Lower bounds from smaller clusters, for a biexciton on an ionized donor with hole mass 12 and electron mass 1

Five point charges move in continuous three-dimensional space, with H = Σ pᵢ²/2mᵢ + Σᵢ<ⱼ qᵢqⱼ/rᵢⱼ and ħ = 1. Particles 1 to 5 have charges +1, +1, +1, −1, −1 and masses ∞, 12, 12, 1, 1. E is the bottom of the spectrum, with identical particles symmetric in space. Labels such as 14 name groups of particles. Bound E by splitting H.

Bounds are rounded outwards (lower ones down, upper ones up), with each ν in the sums over pairs rounded down. Gaps, and percentages of them, come from the printed numbers.

If H is split into pieces, E is at least the sum of their ground energies. An attraction −g/r with kinetic energy νk²/2, where the momentum k is conjugate to the separation, has the ground energy −g²/(2ν). An isolated pair has ν = 1/mᵢ + 1/mⱼ:
attracting pairs | g | ν | energy alone
14, 15 | 1 | 1 | −0.5
24, 25, 34, 35 | 1 | 13/12 | −6/13

Drop the repulsions (12, 13, 23, 45) and divide each particle's kinetic energy equally among its attractions. Rounded down, the pairs get ν₁₄ = ν₁₅ = 1/3; ν₂₄ = ν₂₅ = ν₃₄ = ν₃₅ = 0.375, so E ≥ −½[2 × 1/(1/3) + 4 × 1/0.375] ≥ −8.3334. Better, particle 2 gives 0.5 to 24 and 0.5 to 25; 3 gives 0.5 to 34 and 0.5 to 35; 4 gives 0.36 to 14, 0.32 to 24 and 0.32 to 34; 5 gives 0.36 to 15, 0.32 to 25 and 0.32 to 35. Then ν₁₄ = ν₁₅ = 0.36; ν₂₄ = ν₂₅ = ν₃₄ = ν₃₅ = 0.3616, and E ≥ −½[2 × 1/0.36 + 4 × 1/0.3616] ≥ −8.3088.

Any combination Σcₙpₙ with cⱼ − cᵢ = 1 (and c₁ = 0) is conjugate to the separation of i and j. A semidefinite program picks
k₁₄ = 0.146p₂ + 0.146p₃ + p₄ + 0.085p₅, ν₁₄ = 0.451
k₁₅ = 0.146p₂ + 0.146p₃ + 0.085p₄ + p₅, ν₁₅ = 0.451
k₂₄ = −0.254p₂ + 0.039p₃ + 0.746p₄ − 0.053p₅, ν₂₄ = 0.483
k₂₅ = −0.254p₂ + 0.039p₃ − 0.053p₄ + 0.746p₅, ν₂₅ = 0.483
k₃₄ = 0.039p₂ − 0.254p₃ + 0.746p₄ − 0.053p₅, ν₃₄ = 0.483
k₃₅ = 0.039p₂ − 0.254p₃ − 0.053p₄ + 0.746p₅, ν₃₅ = 0.483
To three decimals, Σνk² is 0.083p₂² + 0.083p₃² + 0.995p₄² + 0.995p₅² − 0.001p₂·p₄ − 0.001p₂·p₅ − 0.001p₃·p₄ − 0.001p₃·p₅ + 0.001p₄·p₅, and twice the kinetic energy is 0.083p₂² + 0.083p₃² + p₄² + p₅². Unrounded, the latter minus the former is positive semidefinite. So E ≥ −½[2 × 1/0.451 + 4 × 1/0.483] ≥ −6.3581.

A triple can also keep part of a repulsion. Each takes a positive part of the kinetic form, which fixes its three ν (rounded here, with their shares of the isolated values; the rest of each is spent in triples that lack that pair). Its energy is at least inf (hφ)/φ for its Hamiltonian h and any φ > 0 (Barta). Here log φ is a polynomial of 255 terms in compactified distances, and Bernstein expansions verify the infimum. With optimized shares:
145: potential −0.22/r₁₄ − 0.22/r₁₅ + 0.45/r₄₅, with ν₁₄ = 0.1235 (12%), ν₁₅ = 0.1235 (12%), ν₄₅ = 0.0019 (0.095%). Its pair 14 alone would have −0.1960, and the triple is above −0.19631.
245 (and likewise 345): potential −0.17/r₂₄ − 0.17/r₂₅ + 0.275/r₄₅, with ν₂₄ = 0.1173 (11%), ν₂₅ = 0.1173 (11%), ν₄₅ < 0.0001. Its pair 24 alone would have −0.1232, and the triple is above −0.12334.
124 (and likewise 125, 134, 135): potential −0.39/r₁₄ − 0.42/r₂₄ + 0.5/r₁₂, with ν₁₄ = 0.2948 (29%), ν₂₄ = 0.3419 (32%), ν₁₂ = 0.0017 (2.0%). Its pair 24 alone would have −0.2580, and the triple is above −0.25978.
234 (and likewise 235): potential −0.41/r₂₄ − 0.41/r₃₄ + 0.5/r₂₃, with ν₂₄ = 0.3251 (30%), ν₃₄ = 0.3251 (30%), ν₂₃ = 0.0008 (0.48%). Its pair 24 alone would have −0.2585, and the triple is above −0.26024.
So E ≥ −0.19631 − 2 × 0.12334 − 4 × 0.25978 − 2 × 0.26024 ≥ −2.0026.

From above, 300 correlated Gaussians give E ≤ −1.1522, in ball arithmetic. Relative to that energy:
pieces | E ≥ | gap | seconds
pairs, equal shares | −8.3334 | 623% | –
pairs, tuned shares | −8.3088 | 621% | –
pairs, mixed momenta | −6.3581 | 452% | 0.02
triples | −2.0026 | 74% | 68
Thus −2.0026 ≤ E ≤ −1.1522, from the row for triples. Triples close 84% of the gap that pairs leave.

The rest is uncertified. The triples' own trial energies add up to −1.9913, so up to about 1.3% of their gap comes from bounding them, and the rest from the splitting. With the repulsions dropped, the best triples would give about −6.06. In the Gaussian state the repulsion is 0.984 (12, 13), 0.408 (23) and 0.509 (45), or 37% of the pairs' gap of 5.2059. Each triple's mean in that state exceeds its bound. The last column is the loss, relative to |E|, of the best splitting without that triple and its copies.
triple | mean | excess, over all copies | loss without it
145 | −0.01239 | 0.18392 | 8.0%
245 (×2) | −0.02208 | 0.20252 | 11%
124 (×4) | −0.18253 | 0.30900 | 127%
234 (×2) | −0.18279 | 0.15490 | 35%

The relaxations' optimal ⟨1/r⟩, beside the Gaussian state's:
pairs | coupling | pairs' optimum | triples' optimum | Gaussians
12, 13 | +1 | dropped | 0.27 | 0.492
14, 15 | −1 | 2.22 | 0.89 | 0.785
23 | +1 | dropped | 0.16 | 0.408
24, 25, 34, 35 | −1 | 2.07 | 0.72 | 0.659
45 | +1 | dropped | under 0.004 | 0.509